Casimir inequalities for a spin-½ Heisenberg strip with four sites, one pentagon and one pendant spin per cell

Each cell n ∈ ℤ has spins aₙ, bₙ, cₙ and dₙ of length ½ (ħ = 1), and

H = Σₙ [aₙ·bₙ + aₙ·aₙ₊₁ + bₙ·cₙ + bₙ·dₙ + dₙ·bₙ₊₁].

Bound the ground-state energy per cell, e, in exact rationals by adding angular momenta.

Bounds and percentage ranges are rounded outwards (lower ends down, upper ends up), but a fraction's decimal after ≈ is rounded to the nearest. The gap and percentages come from the printed bounds.

Averaged over n, let x = ⟨aₙ·bₙ⟩, y = ⟨aₙ·aₙ₊₁⟩, z = ⟨bₙ·cₙ⟩ and u = ⟨bₙ·dₙ + dₙ·bₙ₊₁⟩/2, so that e = x + y + z + 2u. A block here is two groups of spins, with one coupling inside each and one between them. The pairs in a group of total length A add up to [A(A + 1) − Σs(s + 1)]/2, and groups of lengths A ≥ B have a scalar product in [−B(A + 1), AB]. A block's lowest level, averaged over its images under the lattice's symmetries, is a linear inequality on the means, and a linear program combines these.

Single bonds give x ≥ −3/4, y ≥ −3/4, z ≥ −3/4 and u ≥ −3/4, so e ≥ −3/4 − 3/4 − 3/4 − 3/2 = −15/4 = −3.75.

Blocks of three spins:
- b₁·(a₁ + c₁) ≥ −½×(1 + 1), so x + z ≥ −1 (the last optimum had −3/2).
- a₂·(a₁ + a₃) ≥ −½×(1 + 1), so y ≥ −1/2 (was −3/4).
- d₁·(b₁ + b₂) ≥ −½×(1 + 1), so u ≥ −1/2 (was −3/4).
Then e = (x + z) + y + 2u ≥ −1 − 1/2 − 1 = −5/2 = −2.5. An optimal point is x = −1/2, y = −1/2, z = −1/2, u = −1/2.

Blocks of four spins:
- a₂·(a₁ + b₂ + a₃) ≥ −½×(3/2 + 1), so x + 2y ≥ −5/4 (was −3/2).
- b₁·(a₁ + c₁ + d₁) ≥ −½×(3/2 + 1), so x + z + u ≥ −5/4 (was −3/2).
- b₂·(d₁ + a₂ + d₂) ≥ −½×(3/2 + 1), so x + 2u ≥ −5/4 (was −3/2).
- b₂·(d₁ + c₂ + d₂) ≥ −½×(3/2 + 1), so z + 2u ≥ −5/4 (was −3/2).
Then e = (1/2)(x + 2y) + (1/3)(x + z + u) + (1/6)(x + 2u) + (2/3)(z + 2u) ≥ −5/8 − 5/12 − 5/24 − 5/6 = −25/12 ≈ −2.0833. An optimal point is x = −5/12, y = −5/12, z = −5/12, u = −5/12.

Blocks of five spins:
- b₂·(d₁ + a₂ + c₂ + d₂) ≥ −½×(2 + 1), so x + z + 2u ≥ −3/2 (was −5/3).
Then e = (1/2)(x + 2y) + (1/2)(x + z + 2u) + (1/2)(z + 2u) ≥ −5/8 − 3/4 − 5/8 = −2. An optimal point is x = −1/4, y = −1/2, z = −3/4, u = −1/4. Such blocks of six gain nothing in x, y, z and u alone.

Bring in the uncoupled p = ⟨cₙ·dₙ + dₙ·cₙ₊₁⟩/2, q = ⟨aₙ·dₙ + dₙ·aₙ₊₁⟩/2, r = ⟨aₙ·cₙ⟩ and t = ⟨dₙ·dₙ₊₁⟩, which must cancel in the end:
- With d₁ + a₂ + c₂ + d₂ of length 0, 1 or 2, 4 b₂·(d₁ + a₂ + c₂ + d₂) + d₁·a₂ + d₁·c₂ + d₁·d₂ + a₂·c₂ + a₂·d₂ + c₂·d₂ is at least 0 − 3/2 = −3/2, −4 − 1/2 = −9/2 or −6 + 3/2 = −9/2, so 4x + 4z + 8u + 2p + 2q + r + t ≥ −9/2.
- With a₁ + a₂ of length 0 or 1, −2 d₁·(a₁ + a₂) + a₁·a₂ is at least 0 − 3/4 = −3/4 or −1 + 1/4 = −3/4, so y − 4q ≥ −3/4.
- With d₁ + a₂ + d₂ of length ½ or 3/2, −3 c₂·(d₁ + a₂ + d₂) + d₁·a₂ + d₁·d₂ + a₂·d₂ is at least −3/4 − 3/4 = −3/2 or −9/4 + 3/4 = −3/2, so −6p + 2q − 3r + t ≥ −3/2.
- d₁·d₂ ≤ ½×½, so t ≤ 1/4.
Then e = (1/4)(4x + 4z + 8u + 2p + 2q + r + t) + (5/6)y + (1/6)(y − 4q) + (1/12)(−6p + 2q − 3r + t) − (1/3)t ≥ −9/8 − 5/12 − 1/8 − 1/8 − 1/12 = −15/8 = −1.875. An optimal point is x = −1/8, y = −1/2, z = −3/4, u = −1/4, p = 1/4, q = 1/16, r = 1/8, t = 1/4.

All two-group blocks of up to six among nine consecutive spins (ordered a₁, b₁, c₁, d₁, a₂, …), with 23 unknowns, give e ≥ −1.8735 from 16 inequalities, a separate certificate that is not printed. The uncoupled p, q, r and t were picked with hindsight, by trying subsets of the means in this program's certificate.

From above, take products of blocks in which two groups at full length are coupled to their least total spin. The projection theorem gives the moments, and a bond between blocks has their product. Periods of 1 and 2 cells were searched.
- Single spins, repeated every two cells: point a₁, b₁, b₂ up and c₁, d₁, a₂, c₂, d₂ down. Then x = (1/4 − 1/4)/2 = 0, y = −1/4, z = −1/4 and u = −1/4, so e ≤ −1.
- Pairs, repeated every two cells: couple b₂ with c₂ to a singlet, so that ⟨b₂·c₂⟩ = −3/4; point a₁, c₁, d₁, d₂ up and b₁, a₂ down. Then x = (−1/4 + 0)/2 = −1/8, y = −1/4, z = (−1/4 − 3/4)/2 = −1/2 and u = (−2×1/4 + 2×0)/4 = −1/8, so e ≤ −9/8 = −1.125.
- Up to five spins, repeated every two cells: couple a₁ with a₂ to a singlet, so that ⟨a₁·a₂⟩ = −3/4; couple c₁ + d₁ (spin 1) with b₁ to total spin ½, pointing up, so that, for example, ⟨b₁·c₁⟩ = −1/2, ⟨cᶻ₁⟩ = 1/3 and ⟨bᶻ₁⟩ = −1/6; likewise c₂ + d₂ with b₂, pointing up. Then x = 0, y = (−3/4 + 0)/2 = −3/8, z = −1/2 and u = (−2×1/2 − 2×1/18)/4 = −5/18, so e ≤ −103/72 ≈ −1.4306.

Numerically, locally translation-invariant density matrices on 11 spins certify e ≥ −1.770 (0.7 s for the best cluster tried), and a matrix-product state of bond dimension 32 certifies e ≤ −1.708 (1 s). The gap between the rational bounds −1.8735 (from all two-group blocks) and −103/72 is 0.443, about 26% of |e| ≈ 1.708. By the numerical bounds, the rational lower bound's own error is 23 to 38% of that gap.

The matrix-product state has x = −0.146, y = −0.411, z = −0.474, u = −0.339, p = 0.220, q = 0.032, r = 0.100 and t = 0.202 (uncertified). Its excess over −15/8, which includes its own error, is the sum of each inequality's slack times its multiplier:

inequality | slack | multiplier | product
4x + 4z + 8u + 2p + 2q + r + t ≥ −9/2 | 0.114 | 1/4 | 0.029
y ≥ −1/2 | 0.089 | 5/6 | 0.074
y − 4q ≥ −3/4 | 0.211 | 1/6 | 0.035
−6p + 2q − 3r + t ≥ −3/2 | 0.146 | 1/12 | 0.012
t ≤ 1/4 | 0.048 | 1/3 | 0.016

These products, from the rounded means, add up to 0.166.

With coupling J on the u bonds, e = x + y + z + 2Ju. Leaving out the uncoupled pairs, the inequalities above give:

J | optimal x, y, z, u | e ≥
0 to 1 | −1/4, −1/2, −3/4, −1/4 | −3/2 − (1/2)J
1 to 4 | −1/4, −1/2, −1/4, −1/2 | −1 − J